Frustrated O(3) quantum rotors on the lattice of corner-sharing octahedra

Each site of the infinite lattice of corner-sharing octahedra (the anion sites of a cubic perovskite) has a unit vector n with 3 components, whose squared angular momentum L² has levels l(l + 1). A site has 8 neighbours.
H = ½ Σ L_i² + (2/3) Σ_⟨ij⟩ n_i·n_j.
Bound the ground-state energy per site, e.

Bounds are rounded outwards (lower ones down, upper ones up). Gaps come from the printed bounds.

Write the coupling as −(8/3)n·γn, where the matrix γ has −1/8 on bonds. Since (Σ n)² ≥ 0 on each triangle, −1 ≤ γ ≤ 1/2, and dropping L² gives e ≥ −4/3. Next give each bond the share |γ_ij| of its ends' kinetic energy. Its ground state is rotation invariant, and there it is |γ_ij| times the pendulum L² − (16/3) cos θ, with cos θ = −n_i·n_j, which is tridiagonal on the zonal harmonics C_l, since cos θ C_l = ((l + 1)C_(l+1) + l C_(l−1))/(2l + 1). Its off-diagonal entries are negative, so putting any positive numbers in place of the C_l bounds it by the least ratio of a row's value to its C_l. Successive ratios C_l/C_(l−1) = 0.486, 0.264, 0.161, 0.121, 1, 1, … give at least −2.597. The shares add up to ½ per site, so e ≥ −1.299.

Completing a square gives L_i² ≥ div F_i − F_i² for any tangent field F_i. For a matrix B = b(γ), let F_i be the part of (Bn)_i tangent to the sphere, and s = n_i·(Bn)_i. Then L_i² ≥ 2(B_ii − s) + s² − (Bn)_i², and s² − 2s ≥ −1. What is left of H is a quadratic form in unit vectors, which its extreme eigenvalue bounds, so
e ≥ tr b − 1/2 − ½ max(b² + (16/3)γ),
with the trace taken per site and the maximum over −1 ≤ γ ≤ 1/2. Closed walks give tr γ² = 8/8² = 1/8, tr γ³ = −16/8³ = −1/32, tr γ⁴ = 168/8⁴, tr γ⁵ = −720/8⁵ and tr γ⁶ = 5408/8⁶, while tr γ = 0.
b = 1.49 − 1.44γ has tr b = 1.49 and b² + (16/3)γ = 2.2201 + (1954/1875)γ + 2.0736γ² ≤ 3.26, so e ≥ −0.640.
b = 1.67 − 1.82γ − 1.05γ² has tr b = 1.53875 and b² + (16/3)γ = 2.7889 − (5591/7500)γ − 0.1946γ² + 3.822γ³ + 1.1025γ⁴ ≤ 2.915, so e ≥ −0.419.
b = 1.68 − 1.67γ − 1.33γ² − 0.83γ³ has tr b ≈ 1.53969 and b² + (16/3)γ = 2.8224 − (521/1875)γ − 1.6799γ² + 1.6534γ³ + 4.5411γ⁴ + 2.2078γ⁵ + 0.6889γ⁶ ≤ 2.834, so e ≥ −0.378.
The spherical model's b = √(8/3 − (16/3)γ) has tr b ≥ 1.5115 by Gauss quadrature, so e ≥ −0.322.

From above, independent rotors with |ψ|² = exp(κ cos θ), about axes that sum to zero on each triangle, have ⟨cos θ⟩ = m(κ) = coth κ − 1/κ and energy ¼κm − (4/3)m². At κ = 2.3, m = 0.5855 and e ≤ −0.120. Let |ψ|² be the distribution of the directions of Gaussian vectors, each component with covariance R = (8/3 + 0.17 − (16/3)γ)^(−1/2). Their correlation ρ ≤ −0.13717 across bonds gives ⟨n_i·n_j⟩ = (8/(3π))ρ ₂F₁(½, ½; 5/2; ρ²) ≤ −0.11665. The kinetic energy is ⅛ of the Fisher information under rotations, which forgetting the lengths can't raise. So it is at most ¾(R_ii (R⁻¹)_ii − 1) ≤ 0.14587, and e ≤ 0.14587 − 8/3 × 0.11665 ≤ −0.165.

The table collects the lower bounds, by the degree of b. Gaps to −0.165 are relative to the best trial state's |e|, 0.165.
method | e ≥ | gap | seconds
single bonds | −1.299 | 687% | –
degree 1 | −0.640 | 288% | 0.005
degree 2 | −0.419 | 154% | 0.008
degree 3 | −0.378 | 129% | 0.01
degree 5 | −0.340 | 106% | 0.03
degree 8 | −0.327 | 98% | 0.1
square root | −0.322 | 95% | 0.2
So −0.322 ≤ e ≤ −0.165. Second-order perturbation theory gives −(4 × 4/9)/6 ≈ −0.296, which isn't excluded.

With the coupling scaled, and the better lower bound's gap relative to the size of the upper bound:
factor | e ≥ (bonds) | e ≥ (square root) | e ≤ | state | gap
1/8 | −0.0365 | −0.0065 | −0.0031 | Gaussian | 110%
1/4 | −0.1354 | −0.0244 | −0.0122 | Gaussian | 100%
1/2 | −0.453 | −0.090 | −0.046 | Gaussian | 96%
2 | −3.286 | −1.030 | −0.752 | product | 37%
4 | −7.67 | −2.82 | −2.45 | product | 15%
16 | −36.40 | −15.79 | −15.17 | product | 4.1%